Temple and Lehmann bounds for the Cornell potential for strangeonium in the d wave

In the continuum in three dimensions, H = −2∇² + V(r), in GeV and GeV⁻¹, for two quarks of mass 0.5, with V(r) = −0.6/r + 0.15r. Bound the lowest level E with ℓ = 2, using N-term polynomials in r times r³ e^(−0.5r) or in r² times r³ e^(−0.04r²) as reduced radial functions. Errors are relative to the kinetic energy.

Bounds are rounded outwards (lower ones down, upper ones up), and Temple's parameter ρ is rounded down. Errors and the gap come from the printed numbers.

Temple's bound, E ≥ ⟨H⟩ − σ²/(ρ − ⟨H⟩) with σ² = ⟨H²⟩ − ⟨H⟩², follows from (H − E)(H − ρ) ≥ 0. It needs a ρ above ⟨H⟩ and no higher than the rest of this sector's spectrum. Interval arithmetic shows V + 12/r² ≥ 3.1867 + 0.0508130808/sinh²(0.073r) − 2.79442102 sech²(0.073r). That Pöschl–Teller potential, a constant plus 2[α²s(s − 1)/sinh²(αr) − α²b(b + 1) sech²(αr)] with α = 0.073, s = 2.74 and b = 15.7, adds 2[−α²(b − s − 2n)²] to that constant for n nodes. It therefore has its second level at 3.1867 + 2[−(0.073·10.96)²] ≈ 1.9064, so take ρ = 1.9. For reference, node counting gives 1.4111726 < E < 1.4111727, with a kinetic energy near 0.538. The tables give the N-term Ritz upper bound, that state's variance and Temple bound, and Lehmann's lower bound. Brackets give errors from the middle of the node count's interval.

For u = r³ e^(−0.5r), Hu/u = 5.4/r − 0.5 + 0.15r. ⟨1/r⟩ = 1/6 ≈ 0.166667 and ⟨r⟩ = 7, so ⟨H⟩ ≈ 1.45000. The square is 29.16/r² − 5.4/r + 1.87 − 0.15r + 0.0225r², so ⟨H²⟩ ≈ 0.97200 − 0.90000 + 1.87000 − 1.05000 + 1.26000 ≈ 2.15200 and σ² ≈ 0.04950. Temple subtracts 0.04950/0.4500 ≈ 0.1100.
With u normalized and ru added, the matrices of 1, H and H² are S ≈ [[1, 7], [7, 56]], H ≈ [[1.45, 10.3], [10.3, 87.4]] and G ≈ [[2.152, 15.43], [15.43, 141.08]]. From the unrounded entries, Ritz's equation is λ² − 3.48571λ + 2.94857 ≈ 0. Lehmann's bound, the best Temple bound in the span, is the root below ρ of det(G − ρH − λ(H − ρS)), here λ² − 4.76000λ + 4.61480 ≈ 0.
N | Ritz | its σ² | its Temple bound | Lehmann
1 | 1.450 (7.2%) | 0.0495 | 1.339 (13%) | 1.339 (13%)
2 | 1.4446 (6.2%) | 0.0591 | 1.314 (18%) | 1.355 (10%)
3 | 1.4209 (1.8%) | 0.0139 | 1.391 (3.7%) | 1.4046 (1.2%)
4 | 1.4123 (0.21%) | 0.00410 | 1.4038 (1.4%) | 1.4075 (0.68%)
6 | 1.41154 (0.068%) | 0.00111 | 1.4092 (0.37%) | 1.41061 (0.10%)
8 | 1.4111976 (0.0046%) | 0.0001994 | 1.41078 (0.073%) | 1.41100 (0.032%)
At N = 8 (80 ms), the Ritz state's innermost 1% of probability carries 76% of σ², and its outermost 1% carries 7%.

For u = r³ e^(−0.04r²), Hu/u = −0.6/r + 1.12 + 0.15r − 0.0128r². ⟨1/r⟩ = 16√2/(75√π) ≈ 0.17021537, ⟨r⟩ = 8√2/√π ≈ 6.3830765 and ⟨r²⟩ = 175/4 = 43.75, so ⟨H⟩ ≈ 1.41533225. The square is 0.36/r² − 1.344/r + 1.0744 + 0.35136r − 0.006172r² − 0.00384r³ + 0.00016384r⁴, so ⟨H²⟩ ≈ 0.0115200 − 0.2287695 + 1.0744000 + 2.2427578 − 0.2700250 − 1.2255507 + 0.4032000 ≈ 2.0075326 and σ² ≈ 0.0043672. Temple subtracts 0.0043672/0.48467 ≈ 0.009011.
Adding r²u gives S ≈ [[1, 43.75], [43.75, 2460.94]], H ≈ [[1.41533, 61.5432], [61.5432, 3741.2]] and G ≈ [[2.00753, 86.6166], [86.6166, 5821.02]]. From the unrounded entries, Ritz's equation is λ² − 3.363130λ + 2.756520 ≈ 0. Lehmann's is λ² − 3.717165λ + 3.249887 ≈ 0.
N | Ritz | its σ² | its Temple bound | Lehmann
1 | 1.4154 (0.79%) | 0.00437 | 1.4063 (0.91%) | 1.4063 (0.91%)
2 | 1.4149 (0.69%) | 0.00427 | 1.4060 (0.96%) | 1.4064 (0.89%)
3 | 1.411427 (0.047%) | 0.000649 | 1.4100 (0.22%) | 1.41032 (0.16%)
4 | 1.41136 (0.035%) | 0.000508 | 1.41032 (0.16%) | 1.41037 (0.15%)
6 | 1.411206 (0.0062%) | 0.000146 | 1.41090 (0.051%) | 1.41092 (0.047%)
8 | 1.411183 (0.0019%) | 0.0000629 | 1.41105 (0.023%) | 1.41105 (0.023%)
At N = 8 (0.1 s), the Ritz state's innermost 1% of probability carries 62% of σ², and its outermost 1% carries 7%. The node count's ρ = 1.917 would take Lehmann's bound to 1.411096 (0.014%).

With ρ = 1.9, the tables give at best 1.41105 ≤ E ≤ 1.411183, a gap of 0.025%.

Where the rounded working above lands on a short decimal, the bound is taken one unit further out, to allow for the digits not shown.